Handy–Bessis bounds for the well 0.25x⁶ − 0.1x⁴ − 2x³ − 3x

A particle on the whole line has H = ½p² + V, with V = 0.25x⁶ − 0.1x⁴ − 2x³ − 3x and ħ = m = 1. Bound the lowest level, E₀.

Bounds, including derived ones, are rounded outwards (lower ones down, upper ones up). Widths come from the printed numbers.

The lowest state has no node, so μₜ = ∫xᵗψ dx are the moments of a positive measure. For a test function h, (H − E)h = R with
  R = −0.5h″ + (0.25x⁶ − 0.1x⁴ − 2x³ − 3x − E)h.
At E = E₀, ∫Rψ dx = 0. Taking h = xᵗ gives
  0.25μₜ₊₆ − 0.1μₜ₊₄ − 2μₜ₊₃ − 3μₜ₊₁ − Eμₜ − 0.5t(t − 1)μₜ₋₂ = 0
With μ₀ = 1, in terms of E, μ₁, μ₂, μ₃, μ₄ and μ₅,
  μ₆ = 4E + 12μ₁ + 8μ₃ + 0.4μ₄
  μ₇ = 4Eμ₁ + 12μ₂ + 8μ₄ + 0.4μ₅
  μ₈ = 4 + 1.6E + 4.8μ₁ + 4Eμ₂ + 15.2μ₃ + 0.16μ₄ + 8μ₅
  μ₉ = 32E + 108μ₁ + 1.6Eμ₁ + 4.8μ₂ + 64μ₃ + 4Eμ₃ + 18.4μ₄ + 0.16μ₅

Their Hankel matrix must be positive. For instance,
  μ₄μ₆ − μ₅² = 4Eμ₄ + 12μ₁μ₄ + 8μ₃μ₄ + 0.4μ₄² − μ₅² ≥ 0
Where that fails, some h has R > 0, which the integral above forbids at E₀. At E = −8.3,
  h = x⁴ − 6.6x³ + 15x² − 13.9x + 5.2
  h″ = 12x² − 39.6x + 30
  R = 0.25x¹⁰ − 1.65x⁹ + 3.65x⁸ − 4.815x⁷ + 13x⁶ − 31.61x⁵ + 55.38x⁴ − 110.18x³ + 160.2x² − 111.17x + 28.16
R is positive, with minimum 0.10 at x ≈ 1.73. As h > 0 too, the local energy E + R/h exceeds E, and E₀ > −8.3 (Barta).
At E = −6,
  h = x⁸ − 8x⁷ + 22.6x⁶ − 25x⁵ + 6.7x⁴ − 1.3x³ + 11x² − 13.6x + 5.47
  h″ = 56x⁶ − 336x⁵ + 678x⁴ − 500x³ + 80.4x² − 7.8x + 22
  R = 0.25x¹⁴ − 2x¹³ + 5.55x¹² − 7.45x¹¹ + 15.415x¹⁰ − 46.025x⁹ + 82.08x⁸ − 132.47x⁷ + 185.4675x⁶ − 22.74x⁵ − 268.247x⁴ + 198.26x³ + 66.6x² − 94.11x + 21.82
R is positive, with minimum 0.041 at x ≈ 1.33. Here h changes sign at x ≈ 0.785 and 2.33. Kept only where h < 0, so that hR < 0, the test function is a trial state of energy below E, so E₀ < −6.
The table has the best bounds found as more moments are used, each with an exactly checked h. Diagonalization guides the search for E. The interval's width is relative to the first excitation energy, E₁ − E₀ ≈ 4.83.

moments up to | matrix size | E₀ | width | seconds
x⁶ | 4 | ≥ −9.8 | — | 0.02
x⁸ | 5 | ≥ −9.8 | — | 0.02
x¹⁰ | 6 | ≥ −8.2 | — | 0.02
x¹² | 7 | [−7.7, −2.1] | 1.2 | 0.04
x¹⁴ | 8 | [−7.6, −6.1] | 0.31 | 0.04
x¹⁶ | 9 | [−7.00, −6.1] | 0.19 | 0.04
x²⁰ | 11 | [−6.84, −6.65] | 0.039 | 0.07
x²⁴ | 13 | [−6.730, −6.690] | 0.0083 | 0.1
x²⁸ | 15 | [−6.7184, −6.7105] | 0.0016 | 0.1
x³² | 17 | [−6.7162, −6.71465] | 3.2×10⁻⁴ | 0.2
x⁴⁰ | 21 | [−6.715092, −6.715044] | 9.9×10⁻⁶ | 0.3

Any positive factor may multiply both the measure and the test function, which changes the recursion. With moments up to x²⁰, and factors scaled to the diagonalized state's size:

factor | E₀ | width
exp(−0.04x²) | [−6.84, −6.66] | 0.037
exp(−0.1x²) | [−6.82, −6.65] | 0.035
exp(−0.2x²) | [−6.80, −6.63] | 0.035
exp(−0.007x⁴) | [−6.82, −6.669] | 0.031
exp(−0.02x⁴) | [−6.78, −6.676] | 0.022
exp(−0.04x⁴) | [−6.735, −6.684] | 0.011

With the factor exp(−0.04x⁴),
  R = −0.5h″ + 0.16x³h′ + (0.2372x⁶ − 0.1x⁴ − 2x³ + 0.24x² − 3x − E)h
  0.2372μₜ₊₆ − 0.1μₜ₊₄ − 2μₜ₊₃ + 0.08(2t + 3)μₜ₊₂ − 3μₜ₊₁ − Eμₜ − 0.5t(t − 1)μₜ₋₂ = 0
At E = −7.3,
  h = x⁶ − 6x⁵ + 12x⁴ − 10x³ + 6x² − 3.3x + 1.58
  h′ = 6x⁵ − 30x⁴ + 48x³ − 30x² + 12x − 3.3
  h″ = 30x⁴ − 120x³ + 144x² − 60x + 12
  R = 0.2372x¹² − 1.4232x¹¹ + 2.7464x¹⁰ − 3.772x⁹ + 13.4232x⁸ − 33.02276x⁷ + 55.634776x⁶ − 98.67x⁵ + 112.402x⁴ − 35.48x³ − 17.9208x² + 1.17x + 5.534
R is positive, with minimum 0.053 at x ≈ 1.78. Also h > 0, so E₀ > −7.3.
At E = −6,
  h = x⁸ − 10x⁷ + 38x⁶ − 70x⁵ + 71.3x⁴ − 53x³ + 38.6x² − 28x + 10.8
  h′ = 8x⁷ − 70x⁶ + 228x⁵ − 350x⁴ + 285.2x³ − 159x² + 77.2x − 28
  h″ = 56x⁶ − 420x⁵ + 1140x⁴ − 1400x³ + 855.6x² − 318x + 77.2
  R = 0.2372x¹⁴ − 2.372x¹³ + 8.9136x¹² − 17.604x¹¹ + 34.63236x¹⁰ − 98.1716x⁹ + 223.62592x⁸ − 390.7416x⁷ + 577.44576x⁶ − 536.46x⁵ + 93.336x⁴ + 233.4x³ − 109.608x² − 41.4x + 26.2
R is positive, with minimum 0.25 at x ≈ 1.33. Here h changes sign at x ≈ 0.836 and 2.34, so E₀ < −6.

moments up to | E₀ with this factor | width | seconds
x⁶ | ≥ −9.4 | — | 0.02
x⁸ | [−8.8, 7.6] | 3.4 | 0.03
x¹⁰ | [−8.2, −4.5] | 0.77 | 0.03
x¹² | [−7.11, −4.8] | 0.48 | 0.03
x¹⁴ | [−7.03, −6.28] | 0.16 | 0.04
x¹⁶ | [−6.92, −6.62] | 0.062 | 0.05
x²⁰ | [−6.735, −6.684] | 0.011 | 0.07
x²⁴ | [−6.7182, −6.7107] | 0.0016 | 0.1
x²⁸ | [−6.7159, −6.71480] | 2.3×10⁻⁴ | 0.1
x³² | [−6.715102, −6.71496] | 2.9×10⁻⁵ | 0.2
x⁴⁰ | [−6.7150704, −6.7150683] | 4.3×10⁻⁷ | 0.4

Let E* be the lowest level for V = 0.25x⁶ − 0.05x⁴ − 2x³ − 3x. With test functions exp(−0.04x⁴) h,
  R = −0.5h″ + 0.16x³h′ + (0.2372x⁶ − 0.05x⁴ − 2x³ + 0.24x² − 3x − E)h
  0.2372μₜ₊₆ − 0.05μₜ₊₄ − 2μₜ₊₃ + 0.08(2t + 3)μₜ₊₂ − 3μₜ₊₁ − Eμₜ − 0.5t(t − 1)μₜ₋₂ = 0
  μ₆ = (2500E + 7500μ₁ − 600μ₂ + 5000μ₃ + 125μ₄)/593
  μ₇ = (2500Eμ₁ + 7500μ₂ − 1000μ₃ + 5000μ₄ + 125μ₅)/593
  μ₈ = (1482500 + 312500E + 937500μ₁ − 75000μ₂ + 1482500Eμ₂ + 5072500μ₃ − 814575μ₄ + 2965000μ₅)/351649
At E = −7,
  h = x⁶ − 6x⁵ + 12x⁴ − 10x³ + 6x² − 3x + 1.4
  h′ = 6x⁵ − 30x⁴ + 48x³ − 30x² + 12x − 3
  h″ = 30x⁴ − 120x³ + 144x² − 60x + 12
  R = 0.2372x¹² − 1.4232x¹¹ + 2.7964x¹⁰ − 4.072x⁹ + 14.0232x⁸ − 33.4516x⁷ + 55.59208x⁶ − 97.05x⁵ + 108.29x⁴ − 32x³ − 20.664x² + 4.8x + 3.8
R is positive, with minimum 0.13 at x ≈ 0.774. Also h > 0, so E* > −7.
At E = −3,
  h = x⁴ − 5x² − 3x + 4.7
  h′ = 4x³ − 10x − 3
  h″ = 12x² − 10
  R = 0.2372x¹⁰ − 1.236x⁸ − 2.7116x⁷ + 2.24484x⁶ + 7.15x⁵ + 5.965x⁴ + 4.4x³ − 10.872x² − 23.1x + 19.1
R is positive, with minimum 0.26 at x ≈ 0.874. Here h changes sign at x ≈ 0.745 and 2.33, so E* < −3.
Moments up to x⁴⁰ put E* in [−6.3462483, −6.3462463], and E* − E₀ in [0.3688200, 0.3688241].